Rabi-coupled bosons on the sawtooth chain at filling 1

Each site of the infinite sawtooth chain (a base chain of A sites, with a tip B joined to both ends of each base bond) holds any number of bosons a and b, with n = n_a + n_b. An A site (1/2 of all) has 2 tip bonds and 2 base bonds, and a B site has 2 tip bonds.
H = −Σ_tip K_ij − Σ_base K_ij + Σ u_i, with K_ij = a_i†a_j + b_i†b_j + h.c. and u = (5/2)n_a(n_a − 1) + (5/2)n_b(n_b − 1) − (5/2)n_a n_b − (2/3)(a†b + b†a).
Bound e, the lowest energy per site at mean density ⟨n⟩ = 1.

Bounds and percentage ranges are rounded outwards (lower ends down, upper ends up), and the tail's coefficients down. Gaps and other percentages come from the printed numbers.

Anderson's bound writes H as a sum of overlapping cluster Hamiltonians h, each at least its lowest level. A chemical potential handles the density: replacing u by v = u + 3.74n shifts e by 3.74. Each h conserves N = Σ n, so small N can be diagonalized (levels at or near the minimum are rounded down, to certified floors). For the tail of large N, h is bounded by a sum of one-site floors, since ±K_ij ≤ n_i + n_j, and minimizing over the composition, with a†b + b†a ≤ n, gives u ≥ (5/8)n² − (19/6)n.
A tip bond, from A to B, has h = −K₁₂ + ¼v₁ + ½v₂. For N = 0…3 the lowest levels are 0, 0.081, 0.0006, 0.246, and none is below 0.515 from there to N = 7. For whole n the floor is 0.15625n² − (257/300)n ≥ n − 5.515 on A and 0.3125n² − (107/150)n ≥ n − 2.3275 on B, so h ≥ N − 7.8425, which is at least 0.1575 from N = 8 on.
A base bond has h = −K₁₂ + ¼(v₁ + v₂). For N = 0…9 the lowest levels are 0, −0.232, −0.576, −0.678, −0.7554, −0.622, −0.401, −0.001, 0.517, 1.202. For whole n the floor is 0.15625n² − (257/300)n ≥ 0.6n − 3.3771 on each end, so h ≥ 0.6N − 6.7542, which is at least −0.7542 from N = 10 on.
So e ≥ −3.74 + 0 + 1/2 × (−0.7554) ≥ −4.118.

Trial states bound e from above. The best Gutzwiller product of one-site states that was found has probabilities P(0), P(1), … ≈ 0.224, 0.361, 0.285, 0.105, 0.022, 0.003, <0.001, … with |⟨a⟩| = 0.79 and |⟨b⟩| = 0.79 on A, and 0.516, 0.341, 0.122, 0.019, 0.002, <0.001, … with |⟨a⟩| = 0.55 and |⟨b⟩| = 0.55 on B. From its unrounded amplitudes, on-site energy −0.72 and hopping −2.984 give e ≤ −3.704. Products of clusters of 2 sites, holding 1/2 of the tip bonds, give −3.715. Matrix-product states of bond dimension 2, 4 and 8 give −3.741, −3.768 and −3.772.

In the table, a cluster's bonds first have equal weights within a class, each with its share of its ends. Then each u, n and bond gets its own weight. The chemical potential is optimized for every entry. Sectors up to the listed N are certified one by one, on symmetric states, which hold the lowest level by Perron–Frobenius. An asterisk means that the tail's floor is reached, so a higher N could do better. Gaps from the reweighted bounds to −3.772 are relative to T = 3.02, the size of the hopping energy in the matrix-product state.
clusters | sites | N ≤ | states in the largest sector | e ≥ (equal) | e ≥ (reweighted) | gap | seconds
bonds | 2, 2 | 18 | 1330 | −4.118 | −4.005* | 7.7% | 0.8
pairs of adjacent bonds of one class | 3, 3, 3 | 19 | 21472 | −3.986 | −3.886 | 3.8% | 20
triangles | 3 | 16 | 10317 | −3.888 | −3.888 | 3.8% | 2

Once averaged over the lattice's symmetries, a state has the same ⟨n⟩, ⟨u⟩ and ⟨K⟩ throughout each class, and reweighting exploits that. The optimum of the equally weighted pairs of adjacent bonds of one class has these uncertified averages (leaving out a cluster whose bonds' best weights are nearly 0, where any missing share lies):
part | averages | its best share of the class's u or K
α: 1 B site of degree 2 | ⟨n⟩ = 0.51, ⟨u⟩ = −0.41 | 0.99
β: 2 A sites of degree 1 | ⟨n⟩ = 0.97, ⟨u⟩ = −0.88 | 0.35
2 tip bonds α–β | ⟨K⟩ = 1.36 | 0.99
γ: 1 A site of degree 2 | ⟨n⟩ = 2.02, ⟨u⟩ = −1.06 | 0.37
δ: 2 A sites of degree 1 | ⟨n⟩ = 1.99, ⟨u⟩ = −1.20 | 0.28
2 base bonds γ–δ | ⟨K⟩ = 3.79 | 1.00
After reweighting, ⟨u⟩ = −0.53 on B sites, ⟨u⟩ = −1.10 on A sites, ⟨K⟩ = 1.80 on tip bonds and ⟨K⟩ = 2.54 on base bonds. Leaving the weights of n, of u or of the bonds unoptimized gives −3.979, −3.907 or −3.898. With all weights free, also making equivalent sites agree on every P(n) up to n = 4 gives −3.885. Thus −3.885 ≤ e ≤ −3.772, and the Gutzwiller bound is too high by 2.2% to 6.0% of T.

With the hopping scaled by s, using reweighted bonds:
s | e ≥ | Gutzwiller e ≤
1/4 | −1.786 | −1.630
1/2 | −2.483 | −2.263
3/4 | −3.232 | −2.968
5/4 | −4.788 (limited by the tail) | −4.457
3/2 | −5.577 (limited by the tail) | −5.222
2 | −7.168 (limited by the tail) | −6.774
As e is concave in s, the true hopping energy at s = 1 is at least (−7.168 + 3.772)/1 = −3.396 and at most (−3.772 + 1.786)/0.75 = −2.648.